A sum of squares for spinless fermions on a graph of six sites and seven bonds

The c are fermion operators, and n = c†c. There are N particles. Enclose the lowest eigenvalue E₀ of
  (a) H = −n₁n₂ + 3n₂n₃ + 3n₂n₄ − n₃n₄ + 3n₃n₅ + 3n₄n₅ − n₅n₆ − (c†₁c₂ + c†₂c₃ + c†₂c₄ + 2c†₃c₄ + c†₃c₅ + c†₄c₅ + c†₅c₆ + h.c.); N = 4
  (b) H = 3n₁n₂ + n₂n₃ + n₂n₄ + n₃n₄ + n₃n₅ + n₄n₅ + 3n₅n₆ − (c†₁c₂ + c†₂c₃ + c†₂c₄ + c†₃c₄ + c†₃c₅ + c†₄c₅ + c†₅c₆ + h.c.); N = 4

Bounds are rounded outwards (lower ones down, upper ones up). Unless stated otherwise, percentages come from the rounded numbers as printed.

(a) The aim is to write the energy as a constant plus squares A†A, whose means cannot be negative. H is unchanged by complex conjugation and the site permutations (3 4) and (1 6)(2 5). Average the ground state over the group that these generate, and write ≃ between operators that then have equal means. Then H ≃ −4c†₁c₂ − 8c†₂c₃ − 4c†₃c₄ − 2n₁n₂ + 12n₂n₃ − n₃n₄. Take
  A₁ = 17c†₁ + 5n₁c†₂ + 2n₂c†₁
    A₁†A₁ = 289 − 264n₁ + 72n₂ − 97n₁n₂ − (95c†₁c₂ + h.c.) ≃ 289 − 264n₁ + 72n₂ − 190c†₁c₂ − 97n₁n₂
  A₂ = 3n₂ − 3n₃ − 9c†₂c₃ + 2c†₃c₂ + 4c†₄c₂ − 9c†₄c₃ + 7n₂n₄
    A₂†A₂ = 29n₂ + 171n₃ − 103n₂n₃ + 75n₂n₄ − 81n₃n₄ − 42n₂n₃n₄ − (69c†₂c₃ + 98n₂c†₃c₄ + 93n₃c†₂c₄ + 27n₄c†₂c₃ + h.c.) ≃ 29n₂ + 171n₃ − 138c†₂c₃ − 28n₂n₃ − 81n₃n₄ − 196n₂c†₃c₄ − 240n₃c†₂c₄ − 42n₂n₃n₄
  A₃ = 2c†₂c†₃ + 12c†₂c†₄ + 3c†₃c†₄ (a Q condition, as squares of pairs c†c† are called)
    A₃†A₃ = 157 − 148n₂ − 13n₃ − 153n₄ + 4n₂n₃ + 144n₂n₄ + 9n₃n₄ − (36c†₂c₃ − 6c†₂c₄ + 24c†₃c₄ − 24n₂c†₃c₄ + 6n₃c†₂c₄ − 36n₄c†₂c₃ + h.c.) ≃ 157 − 148n₂ − 166n₃ − 60c†₂c₃ − 48c†₃c₄ + 148n₂n₃ + 9n₃n₄ + 48n₂c†₃c₄ + 60n₃c†₂c₄
  (Σn − 4) ≃ −4 + 2n₁ + 2n₂ + 2n₃, whose mean is 0
Let W = A₁†A₁ + A₂†A₂ + 4A₃†A₃ + 246(Σn − 4), and compare it with the energy term by term:
operator | coefficient in W | in 48H
c†₁c₂ | −190 | −192
c†₂c₃ | −138 + 4·(−60) = −378 | −384
c†₃c₄ | 4·(−48) = −192 | −192
n₁n₂ | −97 | −96
n₂n₃ | −28 + 4·148 = 564 | 576
n₃n₄ | −81 + 4·9 = −45 | −48
n₁ | −264 + 246·2 = 228 | 0
n₂ | 72 + 29 + 4·(−148) + 246·2 = 1 | 0
n₂c†₃c₄ | −196 + 4·48 = −4 | 0
n₃ | 171 + 4·(−166) + 246·2 = −1 | 0
n₃c†₂c₄ | −240 + 4·60 = 0 | 0
n₂n₃n₄ | −42 | 0
1 | 289 + 4·157 + 246·(−4) = −67 | 0
So 48H ≃ W + 67 − 228n₁ − n₂ + n₃ − 2c†₁c₂ − 6c†₂c₃ + n₁n₂ + 12n₂n₃ − 3n₃n₄ + 4n₂c†₃c₄ + 42n₂n₃n₄. As ⟨W⟩ ≥ 0 and products of n's have means in [0, 1] and the other terms in [−½, ½], E₀ ≥ (67 − 228 − 1 − 1 − 3 − 3 − 2)/48 = −57/16 = −3.5625.

For an upper bound, take the state (unnormalized; a ket lists its sites' occupations, and its own creation operators stand in the order of those sites):
  |111001⟩ + |110101⟩ + 3|110011⟩ + |101011⟩ + |100111⟩ on sites 1, 2, 3, 4, 5 and 6, with ⟨c†₁c₂⟩ = ⟨c†₅c₆⟩ = ⟨n₃n₄⟩ = 0, ⟨c†₂c₃⟩ = ⟨c†₂c₄⟩ = ⟨c†₃c₅⟩ = ⟨c†₄c₅⟩ = 3/13, ⟨c†₃c₄⟩ = 2/13, ⟨n₁n₂⟩ = ⟨n₅n₆⟩ = 11/13, ⟨n₂n₃⟩ = ⟨n₂n₄⟩ = ⟨n₃n₅⟩ = ⟨n₄n₅⟩ = 1/13
This gives −8·(3/13) − 4·(2/13) = −32/13 from the hopping and −2·(11/13) + 12·(1/13) = −10/13 from the interaction. So ⟨H⟩ = −42/13 ≤ −3.2307.

Hence −3.5625 ≤ E₀ ≤ −3.2307, a gap of 13% of the energy that the trial state gains by hopping (2.462). Numerically (uncertified) E₀ ≈ −3.2812, so the lower bound has 85% of the slack. Of the unrounded lower bound's slack in the ground state, in shares rounded to add up, the squares in turn hold 4%, 15%, 1%, and the leftover terms 80%.

(b) Average as before. Then H ≃ −4c†₁c₂ − 8c†₂c₃ − 2c†₃c₄ + 6n₁n₂ + 4n₂n₃ + n₃n₄. Take
  A₁ = c₂ − 2c₃ − 2c₄ + 9c₅ − 3c₆
    A₁†A₁ = n₂ + 4n₃ + 4n₄ + 81n₅ + 9n₆ − (2c†₂c₃ + 2c†₂c₄ − 9c†₂c₅ + 3c†₂c₆ − 4c†₃c₄ + 18c†₃c₅ − 6c†₃c₆ + 18c†₄c₅ − 6c†₄c₆ + 27c†₅c₆ + h.c.) ≃ 9n₁ + 82n₂ + 8n₃ − 54c†₁c₂ + 24c†₁c₃ − 6c†₁c₅ − 80c†₂c₃ + 18c†₂c₅ + 8c†₃c₄
  A₂ = 7c†₁ + 9c†₂ + 2c†₄ − 6n₃c†₂
    A₂†A₂ = 134 − 49n₁ − 81n₂ − 72n₃ − 4n₄ + 72n₂n₃ − (63c†₁c₂ + 14c†₁c₄ + 18c†₂c₄ − 42n₃c†₁c₂ − 12n₃c†₂c₄ + h.c.) ≃ 134 − 49n₁ − 81n₂ − 76n₃ − 126c†₁c₂ − 28c†₁c₃ − 36c†₂c₃ + 72n₂n₃ + 84n₃c†₁c₂ + 24n₃c†₂c₄
  A₃ = 2c†₂ + 6c†₃ + 2c†₄ + c†₅ − n₄c†₃
    A₃†A₃ = 45 − 4n₂ − 36n₃ − 15n₄ − n₅ + 11n₃n₄ − (12c†₂c₃ + 4c†₂c₄ + 2c†₂c₅ + 10c†₃c₄ + 6c†₃c₅ + 2c†₄c₅ − 2n₄c†₂c₃ − n₄c†₃c₅ + h.c.) ≃ 45 − 5n₂ − 51n₃ − 48c†₂c₃ − 4c†₂c₅ − 20c†₃c₄ + 11n₃n₄ + 6n₃c†₂c₄
  A₄ = 2c†₅c₄ + 3c†₅c₆ − 7n₃n₅
    A₄†A₄ = 4n₄ + 9n₆ + 49n₃n₅ − 4n₄n₅ − 9n₅n₆ + (6c†₄c₆ − 14n₃c†₄c₅ − 21n₃c†₅c₆ − 6n₅c†₄c₆ + h.c.) ≃ 9n₁ + 4n₃ + 12c†₁c₃ − 9n₁n₂ + 45n₂n₃ − 12n₂c†₁c₃ − 42n₃c†₁c₂ − 28n₃c†₂c₄
  A₅ = 24c†₁c†₂ − c†₂c†₄ (a Q condition)
    A₅†A₅ = 577 − 576n₁ − 577n₂ − n₄ + 576n₁n₂ + n₂n₄ − (24c†₁c₄ − 24n₂c†₁c₄ + h.c.) ≃ 577 − 576n₁ − 577n₂ − n₃ − 48c†₁c₃ + 576n₁n₂ + n₂n₃ + 48n₂c†₁c₃
  (Σn − 4) ≃ −4 + 2n₁ + 2n₂ + 2n₃, whose mean is 0
Let W = 2A₁†A₁ + 2A₂†A₂ + 10A₃†A₃ + 4A₄†A₄ + A₅†A₅ + 314(Σn − 4):
operator | in W | in 90H
c†₁c₂ | 2·(−54) + 2·(−126) = −360 | −360
c†₂c₃ | 2·(−80) + 2·(−36) + 10·(−48) = −712 | −720
c†₃c₄ | 2·8 + 10·(−20) = −184 | −180
n₁n₂ | 4·(−9) + 576 = 540 | 540
n₂n₃ | 2·72 + 4·45 + 1 = 325 | 360
n₃n₄ | 10·11 = 110 | 90
n₂ | 2·82 + 2·(−81) + 10·(−5) − 577 + 314·2 = 3 | 0
c†₂c₅ | 2·18 + 10·(−4) = −4 | 0
c†₁c₅ | 2·(−6) = −12 | 0
n₃ | 2·8 + 2·(−76) + 10·(−51) + 4·4 − 1 + 314·2 = −3 | 0
c†₁c₃ | 2·24 + 2·(−28) + 4·12 − 48 = −8 | 0
n₁ | 2·9 + 2·(−49) + 4·9 − 576 + 314·2 = 8 | 0
n₃c†₁c₂ | 2·84 + 4·(−42) = 0 | 0
n₃c†₂c₄ | 2·24 + 10·6 + 4·(−28) = −4 | 0
n₂c†₁c₃ | 4·(−12) + 48 = 0 | 0
1 | 2·134 + 10·45 + 577 + 314·(−4) = 39 | 0
So 90H ≃ W − 39 − 8n₁ − 3n₂ + 3n₃ + 8c†₁c₃ + 12c†₁c₅ − 8c†₂c₃ + 4c†₂c₅ + 4c†₃c₄ + 35n₂n₃ − 20n₃n₄ + 4n₃c†₂c₄. Thus E₀ ≥ (−39 − 8 − 3 − 4 − 6 − 4 − 2 − 2 − 20 − 2)/90 = −1.

For an upper bound, take the state:
  |111010⟩ + |111001⟩ − |110110⟩ − |110101⟩ − 3|101110⟩ − 7|101101⟩ − |101011⟩ + |100111⟩ − |011110⟩ − 3|011101⟩ − |011011⟩ + |010111⟩ on sites 1, 2, 3, 4, 5 and 6, with ⟨c†₁c₂⟩ = ⟨c†₅c₆⟩ = 13/38, ⟨c†₂c₃⟩ = ⟨c†₂c₄⟩ = ⟨c†₃c₅⟩ = ⟨c†₄c₅⟩ = 5/38, ⟨c†₃c₄⟩ = −1/19, ⟨n₁n₂⟩ = ⟨n₅n₆⟩ = 1/19, ⟨n₂n₃⟩ = ⟨n₂n₄⟩ = ⟨n₃n₅⟩ = ⟨n₄n₅⟩ = 13/76, ⟨n₃n₄⟩ = 17/19
This gives −4·(13/38) − 8·(5/38) − 2·(−1/19) = −44/19 from the hopping and 6·(1/19) + 4·(13/76) + 17/19 = 36/19 from the interaction. So ⟨H⟩ = −8/19 ≤ −0.4210.

Hence −1 ≤ E₀ ≤ −0.4210, a gap of 25% of the energy that the trial state gains by hopping (2.316). Numerically E₀ ≈ −0.5345, so the lower bound has 80% of the slack. The squares hold 1%, 4%, 11%, 7%, under 1%, and the leftover terms 77%.